A one-dimensional cluster A₂B with contact forces

The real line holds two bosons A of mass 2 and one particle B of mass 1. H = Σpᵢ²/2mᵢ + Σgᵢⱼδ(xᵢ − xⱼ) over three pairs (ħ = 1), where g(AA) = −3 and g(AB) = −1. Is A₂B stable, and where is the bottom E of its spectrum?

Decimal bounds, including those on the margin of stability, are rounded outwards (lower ones down, upper ones up). Percentages come from the printed bounds.

A pair of reduced mass μ has the cusp exp(−κ|x|), with κ = −μg: κ(AA) = 3 × 1 = 3 and κ(AB) = 1 × 2/3 = 2/3. So A₂ is bound at −½ × 3 × 3 = −9/2 and AB is bound at −½ × 2/3 × 1 = −1/3.

Hall–Post: the internal kinetic energy is the sum of the pairs' relative ones with weights (mᵢ + mⱼ)/5, and each weight divides that pair's energy. That gives E ≥ −(9/2)/(4/5) − 2 × (1/3)/(3/5) = −485/72 ≥ −6.7362.

Barta: E is at least the least Hψ/ψ of any positive ψ. The product ψ of the three cusps cancels every δ, and decays in each gap at the rate a = Σκ of the pairs spanning it. With vᵢ = −∂ᵢ ln ψ/mᵢ, the two orderings up to reflection have
ordering | a | v | Hψ/ψ = −Σ½mv² | probability
AAB | 11/3, 4/3 | −11/6, 7/6, 4/3 | −121/36 − 49/36 − 8/9 = −101/18 | 11/13
ABA | 11/3, 11/3 | −11/6, 0, 11/6 | −121/36 − 121/36 = −121/18 | 2/13
The least value, in ABA, proves E ≥ −121/18 ≥ −6.7223. The probabilities go as 1/Πa, halved for ABA with no separate mirror image, and averaging gives E ≤ −451/78 ≤ −5.7820.

The v need not be a gradient. Squaring ∂ᵢ + mᵢvᵢ proves E ≥ −max Σ½mv² whenever the separation speeds of two neighbours, before and after their exchange, add up to at least −2g: 6 for AA and 2 for AB. The optimum rounds to this, with v reversed and negated in mirror images.
ordering | v | Σ½mv²
AAB | −1.86, 1.14, 1.44 | 5.796
ABA | −1.7, 0, 1.7 | 5.78
In AAB, for instance, AA has 2 × 3 = 6 and AB has 0.3 + 1.7 = 2 with ABA. Hence E ≥ −5.796.

For an upper bound, let the rate in a gap depend freely on the two groups that it separates: a = 3.7 for A–AB and 1.4 for B–A₂.
ordering | probability | v | Σ½mv² | contacts Σga
AAB | 0.8409 | −1.85, 1.15, 1.4 | 5.725 | −11.1 − 1.4 = −12.5
ABA | 0.1591 | −1.85, 0, 1.85 | 6.845 | −3.7 − 3.7 = −7.4
The unrounded entries give E ≤ −5.7854, and sums of 3, 8 and 24 such functions, with identical particles told apart and then symmetrized, give −5.7877, −5.7889 and −5.7890 (0.44 s).

Against E ≤ −5.7890, relative gaps are 16% for Hall–Post, 16% for Barta and 0.074% for the unrounded v, whose bound is −5.7933 (7 ms). Uncertified, the optimum's multipliers (and the trial state) give probability 0.826 (0.833) to AAB and 0.174 (0.167) to ABA, while ⟨δ⟩ is 3.07 (3.07) for AA and 1.19 (1.19) for AB.

Thresholds are −9/2 for B + A₂ and −1/3 for A + AB. So A₂B is stable, by at least 1.2890 and at most 1.2933, against B + A₂.